Onsager's bound for 24 line charges in a round harmonic trap

24 classical line charges (or point vortices) move in a plane, each of charge q = 1. A pair at distance r has the energy −qq′ ln r, and the trap gives each particle ρ²/2, where ρ is its distance from the centre. A charge 2 of the same sign is fixed at the centre. Enclose the lowest energy E₀.

Bounds are rounded outwards (lower ones down, upper ones up). Gaps come from the printed bounds.

Onsager's idea is to smear each charge over a disc of radius a. By Newton's theorem that can only lower the repulsions, and it adds the self-energy q²(1/8 − ½ ln a). The result is a charged fluid, whose energy is convex in its density, so it can't lie below the fluid's equilibrium.

The fluid. A layer that encloses the charge y balances at ρ² = y, and adds (y/2)(1 − ln y) per unit charge, whose integral is y²(3/8 − ¼ ln y). Here y runs from 2 to 26, so ρ runs from 1.4142 to 5.099 and the energy is −297.9252.

Smearing also raises a particle's trap energy by (1/4)qa². The two costs are least at a² = q, when the disc has the fluid's density, and then total q²(3/8 − ½ ln a). So a = 1, and with the unrounded a each particle costs 0.375. Subtracting 9.0000 gives E₀ ≥ −306.926.

The best of 300 numerical descents gives −306.926 ≤ E₀ ≤ −306.777. Its particles lie at these ρ:
fluid | crystal | 2a | median distance to the nearest particle
1.41–5.10 | 9 at 2.45, 15 at 4.21–4.27 | 2.00 | 1.75

Overlapping discs account for 19.1% of the gap (uncertified, from unrounded values): 36 pairs within 2.00, the closest at 1.67. The rest is the smeared crystal's energy above the fluid's. Relative to Σq² = 24, the gap is 0.62%. Other shapes, each at its best size, do no better:
smearing | lower bound | gap
hollow rings | −308.09 | 5.5%
Gaussian clouds | −307.389 | 2.6%